Nucleation of superconductivity in a film in a reversing magnetic field

The linearized Ginzburg–Landau operator H = −∂²/∂x² + (−i∂/∂y − A(x))² + V(x) acts in the continuum strip, with ∂ψ/∂x = 0 at x = 0 and ∂ψ/∂x = −½ψ at x = 2.5. The field B = A′ is 1 for 0 < x < 0.5 and −0.5 for 0.5 < x < 2.5, and A(0) = 0. V is 0.5 for 0 < x < 0.5, and otherwise 0. Enclose E, the bottom of the spectrum.

Bounds are rounded outwards (lower ones down, upper ones up), and the least values of G and the parabolas' minima are rounded down. Gaps come from the printed numbers.

Here A = x and −½x + 0.75 in turn. For ψ = e^(iky)f(x), the potential for f is (A − k)² + V, with lowest level E(k).

From above, take f = 12 + x − x² on 0 < x < 2.5.
x | ∫f² | ∫f′² | ∫Af² | ∫A²f²
0 to 0.5 | 4441/60 | 1/6 | 35771/1920 | 83693/13440
0.5 to 2.5 | 28943/120 | 32/3 | 71/5 | 21633/1120
The best k is ⟨A⟩ ≈ 0.10416, with energy 0.0344 + 0.0810 − 0.0108 + 0.2254 (the last from V and the boundary), so E ≤ 0.330.

At k = 0.1, for any continuous F, expanding ∫(f′ + Ff)² ≥ 0 bounds E(k) by the least of G = F′ − F² + (A − 0.1)² + V.
x | F | G | least
0 to 0.25 | −0.2x | 0.31 − 0.2x + 0.96x² | 0.299
0.25 to 0.5 | −0.2x | 0.31 − 0.2x + 0.96x² | 0.320
0.5 to 0.75 | −0.22 + 0.24x | 0.6141 − 0.5444x + 0.1924x² | 0.314
0.75 to 1 | −0.25 + 0.28x | 0.64 − 0.51x + 0.1716x² | 0.301
1 to 1.25 | −0.29 + 0.32x | 0.6584 − 0.4644x + 0.1476x² | 0.308
1.25 to 1.5 | −0.29 + 0.32x | 0.6584 − 0.4644x + 0.1476x² | 0.293
1.5 to 1.75 | −0.29 + 0.32x | 0.6584 − 0.4644x + 0.1476x² | 0.293
1.75 to 2 | −0.29 + 0.32x | 0.6584 − 0.4644x + 0.1476x² | 0.297
2 to 2.25 | −0.29 + 0.32x | 0.6584 − 0.4644x + 0.1476x² | 0.320
2.25 to 2.5 | −0.2 + 0.28x | 0.6625 − 0.538x + 0.1716x² | 0.320
The boundary terms have the right sign, as F(0) = 0 ≥ 0 and F(2.5) = 0.5 ≤ 0.5, so E(0.1) ≥ 0.293, against an uncertified estimate of 0.326.

A ranges from −0.5 to 0.5, and beyond those k the potential only rises. In between, E(k) − k² is a minimum of functions linear in k, so it's concave and lies above its chords. Fine step potentials bound E(k) at each node:
k | E(k) ≥ | parabola below E back to the last node (rounded) | its minimum
−0.5 | 0.638 | – | –
0.1 | 0.326 | k² − 0.1200k + 0.3280 | 0.324 at 0.06
0.5 | 0.469 | k² − 0.2425k + 0.3403 | 0.325 at 0.12
The weakest stretch, −0.5 to 0.1, gives E ≥ 0.324.

Finite elements at k = 0.099 give E ≤ 0.326356. Adding nodes where the bound is weakest, with each E(k) bounded to five places:
nodes | weakest k | lower | gap/max abs(B) | seconds
2 | 0.08 | 0.296 | 0.030 | 0.05
4 | 0.12 | 0.32588 | 4.8e-4 | 0.08
6 | 0.10 | 0.326316 | 4.0e-5 | 0.1
With 6 nodes, the parabolas stay above the unrounded upper bound outside [0.08, 0.2], so any minimizing k lies there.

At k = 0.099, ⟨x⟩ ≈ 1.14, ⟨(A − k)²⟩ ≈ 0.0693 and E″ ≈ 1.8, and the regions hold 0.2169 and 0.7831 of the state (uncertified).